Extinction rate of a population with infection, pair annihilation and death by isolation

Each site of an infinite chain is empty (0) or holds a particle (1). Strings of adjacent sites change as follows:
1 → 0 at rate 1
10 → 11 and 01 → 11 at rate 1 each
11 → 00 at rate 2
010 → 000 at rate 0.5
Bound the gap α above the empty state: the supremum of the rates at which the mean particle number decays exponentially from every finite start.

Bounds are rounded outwards (lower ones down, upper ones up). The percentage width comes from the printed bounds.

Let [w] count the occurrences of a pattern w, with * for any site, and let a prime denote the expected rate of change. Empty sites can be eliminated, as in [10] = [1] − [11]. Then
[1]′ = 0.5[1] − 5[11] − 0.5[111]
[11]′ = 2[1] − 6[11] + 2[1*1] − 6[111]
[111]′ = 2[11] + 2[1*1] − 11[111] + [1*11] + [11*1] − 6[1111]

Lower bounds. These equations need not close. It is enough to find a combination F, at least a multiple of the particle number, with F′ ≤ −γF in every finite configuration; then α ≥ γ.
- F = [1] has F′ = 0.5[1] − 5[11] − 0.5[111]. On the configurations 1, 11, 101, 111, 1001, 1011, 1101, 1111, −F′/F is −0.50, 2.00, −0.50, 3.00, −0.50, 1.17, 1.17, 3.50. In general −F′ + 0.5F = 5[11] + 0.5[111] ≥ 0, which does not show decay.
- F = 12[1] − 7[11] = 5[1] + 7[01] has F′ = −8[1] − 18[11] − 14[1*1] + 36[111]. On the configurations 1, 11, 101, 111, 1001, 1011, 1101, 1111, −F′/F is 0.67, 2.00, 1.25, 1.73, 0.67, 1.93, 1.93, 1.56. In general −F′ − 0.66F = 0.08[1] + 0.62[11] + 22[011] + 14[101] ≥ 0, so α ≥ 0.66.
- F = 8[1] − 7[11] + 3[111] = 4[1] + [01] + 3[010] has F′ = −10[1] + 8[11] − 8[1*1] + 5[111] + 3[1*11] + 3[11*1] − 18[1111]. On the configurations 1, 11, 101, 111, 1001, 1011, 1101, 1111, −F′/F is 1.25, 1.33, 1.75, 1.31, 1.25, 1.59, 1.59, 2.00. In general −F′ − 1.25F = 0.375[11] + 2[101] + 3[0101] + 0.375[0110] + 3[1010] + 11.625[1111] ≥ 0, so α ≥ 1.25.

Upper bounds. Ending the process once its particles span more than 3 sites only speeds the decay. The shapes 1, 11, 101, 111 then have the generator G = [[−3.5,2,0,0], [2,−6,0,2], [3,0,−7,2], [4,2,1,−9]]. The vector f = (46, 41, 42, 42) has −Gf = (79, 70, 72, 70) ≤ 1.72f, so α ≤ 1.72. Widths 2, 4, 6, 9, 12 with f optimized give 2.40, 1.51, 1.385, 1.3573, 1.35478 (the last in 4 s).

An F with F′ ≥ −γF likewise gives α ≤ γ. Linear programs over the patterns up to each length, verified in integers, give:
length | α ≥ | α ≤ | seconds
1 | fails (≈ −0.50) | 5.00 | 0.2
2 | 0.680 | 2.58 | 0.2
3 | 1.286 | 1.92 | 0.2
4 | 1.337 | 1.52 | 0.3
5 | 1.3526 | 1.413 | 0.3
6 | 1.35426 | 1.378 | 0.7
8 | 1.35452 | 1.3587 | 16

So 1.35452 ≤ α ≤ 1.35478, a width of 0.019% of the upper bound. Of the lengths tried, 2 is the first to prove exponential extinction.